9 repelling beads joined by 11 springs into two beads bridged by strands of 1, 3, 3 and 4 springs

Classical beads a to i move in three dimensions. Each of the springs ab, ad, bc, bf, bi, cd, ce, cg, ef, gh, hi has the energy r²/2, and each of the 36 pairs of beads adds −ln r, r being their distance. Springs can cross. Enclose the lowest energy E₀.

Bounds are rounded outwards (lower ones down, upper ones up), the best c down, and energies in other dimensions up. Gaps come from the printed bounds.

For any w > 0, −ln r ≥ m(w) − wr²/2 with m = (1 + ln w)/2, and equality at w = 1/r². Giving each pair a weight w leaves Σ m(w) plus a quadratic form in the positions, with the matrix Ω = L − L(w), where L is the springs' graph Laplacian and L(w) that of the weights. So Ω ⪰ 0 proves E₀ ≥ Σ m(w).

Equal weights. The degrees are 2, 4, 4, 2, 2, 2, 2, 2, 2, and det(λ − L) = λ(λ − 1)(λ − 3)²(λ² − 5λ + 3)(λ³ − 10λ² + 28λ − 23). Its lowest nonzero root, 0.6972, must cover the eigenvalue 9w of L(w), so w = 0.07746 (rounded down) and E₀ ≥ −28.05.

Paths. There are 11, 15, 10 pairs at graph distances D = 1, 2, 3. Try w = c/D². By Cauchy–Schwarz a pair's r² is at most D times the sum of r² along a shortest path, so it loads each spring there by c/D, shared equally among such paths. The loads, divided by c, are
bi cg: 1 + 4/2 + 4/3 = 4.3333
bc: 1 + 4/2 + (8/3)/3 = 3.8889
ab bf cd ce: 1 + 3/2 + 3/3 = 3.5
gh hi: 1 + 2/2 + 2/3 = 2.6667
ad ef: 1 + 1/2 + (5/3)/3 = 2.0556
Loads up to 1 keep Ω ⪰ 0, so c ≈ 0.2308. The unrounded c gives m ≈ −0.2332, −0.9263, −1.3318 and E₀ ≥ −29.78. Testing Ω directly allows c = 0.3335, for −23.15.

Free weights. E is convex in the Gram matrix of the beads, so its minimum in 8 dimensions is easy to find, and its unrounded distances give the best w, here rounded down.
pairs | D | r | w | m
ab bf cd ce | 1 | 1.929 | 0.268 | −0.1584
ad ef | 1 | 1.310 | 0.582 | 0.2294
bc | 1 | 1.539 | 0.422 | 0.0686
bi cg | 1 | 2.273 | 0.193 | −0.3225
gh hi | 1 | 1.579 | 0.401 | 0.0431
ac bd be cf | 2 | 2.395 | 0.174 | −0.3743
af de | 2 | 3.104 | 0.103 | −0.6365
ai dg eg fi | 2 | 3.753 | 0.0709 | −0.8232
bg ci | 2 | 2.931 | 0.116 | −0.5771
bh ch | 2 | 3.455 | 0.0837 | −0.7403
gi | 2 | 2.223 | 0.202 | −0.2997
ae df | 3 | 3.369 | 0.088 | −0.7152
ag di ei fg | 3 | 4.123 | 0.0588 | −0.9168
ah dh eh fh | 3 | 4.812 | 0.0431 | −1.0721
Ω has the diagonal 0.612, 2.301, 2.301, 0.612, 0.612, 0.612, 0.829, 0.858, 0.829, and exact elimination finds only the positive pivots 0.612, 1.43, 2.16, 0.03, 0.326, 0.01, 0.008, 0.007. So E₀ ≥ −19.049. Weights of 14 digits (<0.01 s) give −19.012898, and with the best of 150 descents in 3D,
−19.012898 ≤ E₀ ≤ −19.012897.

Relative to the spring energy, which the virial theorem fixes at 18, the gap is 50% with equal weights, 60% with paths, 23% with the best c and under 0.0001% with free weights. The relaxed optimum spans 3 dimensions (numerically), with Σx² = 25.4, 9.63, 5.37 along its principal axes. The best energies found in 1D (−12.2547) and in 2D (−18.0657) obey the same bound.